Three strictly correlated electrons in a dot of 9 squares

In the continuous plane, the density ρ is constant on unit squares, listed with their lowest corners: A (1,0) 0.2, B (3,0) 0.2, C (0,1) 0.8, D (1,1) 0.2, E (2,1) 0.2, F (3,1) 0.6, G (0,2) 0.3, H (1,2) 0.3, J (3,2) 0.2. Pairs at distance d repel with w = 1/d. V is the least mean repulsion of any plan, a joint distribution of the 3 positions with density ρ.

Bounds on V are rounded outwards (lower ones down, upper ones up). Gaps come from the printed numbers.

With ∫rρ = (5.6, 4.9) and ∫r²ρ = 25.000, the mean d² of a pair is at most (25.000 − 55.37/3) ≈ 6.543, which would need a fixed centre of mass. As w is falling and convex in d², V ≥ 1.172.

A plan on cell centres becomes a continuous one, with the same distances, when all particles slide together across their cells. This one gives V ≤ 1.496:
probability | cells | d² | repulsion, rounded
0.2 | ACF | 2, 5, 9 | 0.707 + 0.447 + 0.333 = 1.487
0.2 | BCH | 10, 8, 2 | 0.316 + 0.354 + 0.707 = 1.377
0.2 | CEJ | 4, 10, 2 | 0.500 + 0.316 + 0.707 = 1.523
0.1 | CFG | 9, 1, 10 | 0.333 + 1.000 + 0.316 = 1.649
0.1 | CFH | 9, 2, 5 | 0.333 + 0.707 + 0.447 = 1.487
0.2 | DFG | 4, 2, 10 | 0.500 + 0.707 + 0.316 = 1.523

For a lower bound, take any plan and round each coordinate up or down at random, independently and without bias, to a mesh of spacing h. That adds a variance of h²/6 on average, so if w″ ≤ κ the repulsion rises by at most κh²/6 for each pair and axis, or κh² in all. Lowering 1/d to (3c² − d²)/(2c³) for d < c makes κ = 2/c³. Whatever the plan, each cell's weight goes equally to its corners, giving node occupations m. So for any potential u on the nodes, the rounded plan costs at least the mesh bound, Σmu + min(repulsion − Σu), minimized over all their configurations. For h = 1 and c = 2.3, with an optimal u rounded:
y = 0, x = 1, 2, 3, 4: m = 0.05, 0.05, 0.05, 0.05; u = 0.153, 0.19, 0.131, 0
y = 1, x = 0, 1, 2, 3, 4: m = 0.2, 0.3, 0.15, 0.25, 0.2; u = 0.167, 0.339, 0.407, 0.318, 0.111
y = 2, x = 0, 1, 2, 3, 4: m = 0.275, 0.4, 0.175, 0.25, 0.2; u = 0.191, 0.377, 0.445, 0.332, 0.125
y = 3, x = 0, 1, 2, 3, 4: m = 0.075, 0.15, 0.075, 0.05, 0.05; u = 0.081, 0.229, 0.229, 0.184, 0.024
Rounded down, Σmu is 0.7787 and the minimum is 0.4194, with particles at (1, 1), (4, 1) and (1, 3).

Finer meshes, with upper bounds from sliding plans across cells of side h (the best of which stands for V in gap/V), give
h | nodes | c | mesh bound | κh², rounded up | V ≥ | V ≤ | gap/V | time
1 | 19 | 2.3 | 1.198 | 0.165 | 1.033 | 1.496 | 35% | 0.02 s
1/2 | 55 | 2 | 1.273 | 0.063 | 1.210 | 1.359 | 11% | 0.05 s
1/3 | 109 | 1.8 | 1.300 | 0.039 | 1.261 | 1.342 | 6.1% | 0.2 s
1/4 | 181 | 1.8 | 1.304 | 0.022 | 1.282 | 1.334 | 3.9% | 0.8 s
1/6 | 379 | 1.7 | 1.3133 | 0.0114 | 1.3019 | 1.3291 | 2.0% | 7 s

Averages over the finest plan (uncertified):
one electron in | the others' centre | nearest neighbour
A, around (1.5, 0.5) | (2.1, 2.0) | 1.9
B, around (3.5, 0.5) | (1.5, 2.0) | 2.3
C, around (0.5, 1.5) | (2.6, 1.7) | 1.8
D, around (1.5, 1.5) | (2.0, 1.7) | 1.7
E, around (2.5, 1.5) | (1.8, 1.7) | 2.0
F, around (3.5, 1.5) | (0.9, 1.7) | 2.4
G, around (0.5, 2.5) | (2.2, 1.4) | 1.7
H, around (1.5, 2.5) | (1.9, 1.2) | 1.7
J, around (3.5, 2.5) | (1.5, 1.2) | 2.3